Casimir inequalities for a spin-(3/2, ½, ½, ½) Heisenberg strip with four sites, one square and two pentagons per cell

Each cell n ∈ ℤ has spins aₙ, bₙ, cₙ and dₙ of lengths 3/2, ½, ½ and ½ (ħ = 1), and

H = Σₙ [aₙ·cₙ + aₙ·dₙ + aₙ·aₙ₊₁ + bₙ·aₙ₊₁ + 2 (cₙ·bₙ₊₁ + dₙ·bₙ₊₁)].

Bound the ground-state energy per cell, e, in exact rationals by adding angular momenta.

Bounds and percentage ranges are rounded outwards (lower ends down, upper ends up), but a fraction's decimal after ≈ is rounded to the nearest. The gap and percentages come from the printed bounds.

Averaged over n, let x = ⟨aₙ·cₙ + aₙ·dₙ⟩/2, y = ⟨aₙ·aₙ₊₁⟩, z = ⟨bₙ·aₙ₊₁⟩ and u = ⟨cₙ·bₙ₊₁ + dₙ·bₙ₊₁⟩/2, so that e = 2x + y + z + 4u. A block here is two groups of spins, with one coupling inside each and one between them. The pairs in a group of total length A add up to [A(A + 1) − Σs(s + 1)]/2, and groups of lengths A ≥ B have a scalar product in [−B(A + 1), AB]. A block's lowest level, averaged over its images under the lattice's symmetries, is a linear inequality on the means, and a linear program combines these.

Single bonds give x ≥ −5/4, y ≥ −15/4, z ≥ −5/4 and u ≥ −3/4, so e ≥ −5/2 − 15/4 − 5/4 − 3 = −21/2 = −10.5.

Blocks of three spins:
- c₁·(a₁ + b₂) ≥ −½×(2 + 1), so x + u ≥ −3/2 (the last optimum had −2).
- a₂·(a₁ + a₃) ≥ −3/2×(3 + 1), so y ≥ −3 (was −15/4).
- b₂·(d₁ + a₃) ≥ −½×(2 + 1), so z + u ≥ −3/2 (was −2).
- b₂·(c₁ + d₁) ≥ −½×(1 + 1), so u ≥ −1/2 (was −3/4).
Then e = 2(x + u) + y + (z + u) + u ≥ −3 − 3 − 3/2 − 1/2 = −8. An optimal point is x = −1, y = −3, z = −1, u = −1/2.

Blocks of four spins:
- a₂·(a₁ + c₂ + a₃) ≥ −3/2×(7/2 + 1), so x + 2y ≥ −27/4 (was −7).
- b₂·(c₁ + d₁ + a₃) ≥ −½×(5/2 + 1), so z + 2u ≥ −7/4 (was −2).
Then e = (1/2)(x + 2y) + (3/2)(x + u) + (z + 2u) + (1/2)u ≥ −27/8 − 9/4 − 7/4 − 1/4 = −61/8 = −7.625. An optimal point is x = −1, y = −23/8, z = −3/4, u = −1/2.

Blocks of five spins:
- a₂·(a₁ + c₂ + d₂ + a₃) ≥ −3/2×(4 + 1), so x + y ≥ −15/4 (was −31/8).
Then e = (x + y) + (x + u) + (z + 2u) + u ≥ −15/4 − 3/2 − 7/4 − 1/2 = −15/2 = −7.5. An optimal point is x = −1, y = −11/4, z = −3/4, u = −1/2. Such blocks of six gain nothing in x, y, z and u alone.

Bring in the uncoupled p = ⟨aₙ·bₙ⟩, q = ⟨aₙ·bₙ₊₁⟩ and r = ⟨bₙ·cₙ₊₁ + bₙ·dₙ₊₁⟩/2, which must cancel in the end:
- With b₁ + a₂ of length 1 or 2, 4 (b₁ + a₂)·(a₁ + c₂ + d₂) + 7 b₁·a₂ is at least −14 − 35/4 = −91/4 or −28 + 21/4 = −91/4, so 8x + 4y + 7z + 4p + 8r ≥ −91/4.
- With a₁ + b₂ of length 1 or 2, 4 c₁·(a₁ + b₂) + a₁·b₂ is at least −4 − 5/4 = −21/4 or −6 + 3/4 = −21/4, so 4x + 4u + q ≥ −21/4.
- With a₁ + a₂ of length 0, 1, 2 or 3, −2 b₂·(a₁ + a₂) + a₁·a₂ is at least 0 − 15/4 = −15/4, −1 − 11/4 = −15/4, −2 − 3/4 = −11/4 or −3 + 9/4 = −3/4, so y − 2p − 2q ≥ −15/4.
- b₁·c₂ ≤ ½×½, so r ≤ 1/4.
Then e = (2/3)(x + y) + (1/18)(8x + 4y + 7z + 4p + 8r) + (2/9)(4x + 4u + q) + (1/9)(y − 2p − 2q) + (11/18)(z + 2u) + (17/9)u − (4/9)r ≥ −5/2 − 91/72 − 7/6 − 5/12 − 77/72 − 17/18 − 1/9 = −269/36 ≈ −7.4722. An optimal point is x = −35/36, y = −25/9, z = −3/4, u = −1/2, p = −11/72, q = 23/36, r = 1/4.

All two-group blocks of up to six among nine consecutive spins (ordered a₁, b₁, c₁, d₁, a₂, …), with 21 unknowns, give e ≥ −6.7228 from 19 inequalities, a separate certificate that is not printed. The uncoupled p, q and r were picked with hindsight, by trying subsets of the means in this program's certificate.

From above, take products of blocks in which two groups at full length are coupled to their least total spin. The projection theorem gives the moments, and a bond between blocks has their product. Periods of 1 and 2 cells were searched.
- Single spins, repeated every two cells: point a₁, b₂, c₂, d₂ up and b₁, c₁, d₁, a₂ down. Then x = −3/4, y = −9/4, z = 3/4 and u = −1/4, so e ≤ −4.
- Pairs, repeated every two cells: couple d₁ with b₂ to a singlet, so that ⟨d₁·b₂⟩ = −3/4; likewise d₂ with b₃; point a₁, c₂ up and c₁, a₂ down. Then x = (−2×3/4 + 2×0)/4 = −3/8, y = −9/4, z = 0 and u = (−2×3/4 + 2×0)/4 = −3/8, so e ≤ −9/2 = −4.5.
- Up to five spins, repeated every two cells: couple c₁ + d₁ (spin 1) with b₂ to total spin ½, pointing down, so that, for example, ⟨c₁·b₂⟩ = −1/2, ⟨cᶻ₁⟩ = −1/3 and ⟨bᶻ₂⟩ = 1/6; likewise c₂ + d₂ with b₃, pointing up; point a₁ up and a₂ down. Then x = −1/2, y = −9/4, z = 1/4 and u = −1/2, so e ≤ −5.

Numerically, locally translation-invariant density matrices on 9 spins certify e ≥ −6.222 (2 s for the best cluster tried), and a matrix-product state of bond dimension 32 certifies e ≤ −6.053 (2 s). The gap between the rational bounds −6.7228 (from all two-group blocks) and −5 is 1.72, about 28% of |e| ≈ 6.053. By the numerical bounds, the rational lower bound's own error is 29 to 39% of that gap.

The matrix-product state has x = −0.8280, y = −2.3628, z = −0.1442, u = −0.4726, p = −0.1329, q = 0.4381 and r = 0.0383 (uncertified). Its excess over −269/36 is the sum of each inequality's slack times its multiplier:

inequality | slack | multiplier | product
x + y ≥ −15/4 | 0.5592 | 2/3 | 0.3728
8x + 4y + 7z + 4p + 8r ≥ −91/4 | 5.4402 | 1/18 | 0.3022
4x + 4u + q ≥ −21/4 | 0.4857 | 2/9 | 0.1079
y − 2p − 2q ≥ −15/4 | 0.7768 | 1/9 | 0.0863
z + 2u ≥ −7/4 | 0.6606 | 11/18 | 0.4037
u ≥ −1/2 | 0.0274 | 17/9 | 0.0518
r ≤ 1/4 | 0.2117 | 4/9 | 0.0941

These products, from the rounded means, add up to 1.4188.

With coupling J on the u bonds, e = 2x + y + z + 2Ju. Keep to coupled pairs. Other blocks then matter too:
- a₂·(a₁ + b₁ + c₂ + d₂ + a₃) ≥ −3/2×(9/2 + 1), so 2x + 2y + z ≥ −33/4.

J | optimal x, y, z, u | e ≥
0 to 1 | −5/4, −9/4, −5/4, −1/4 | −6 − (1/2)J
1 to 4 | −1, −11/4, −3/4, −1/2 | −11/2 − J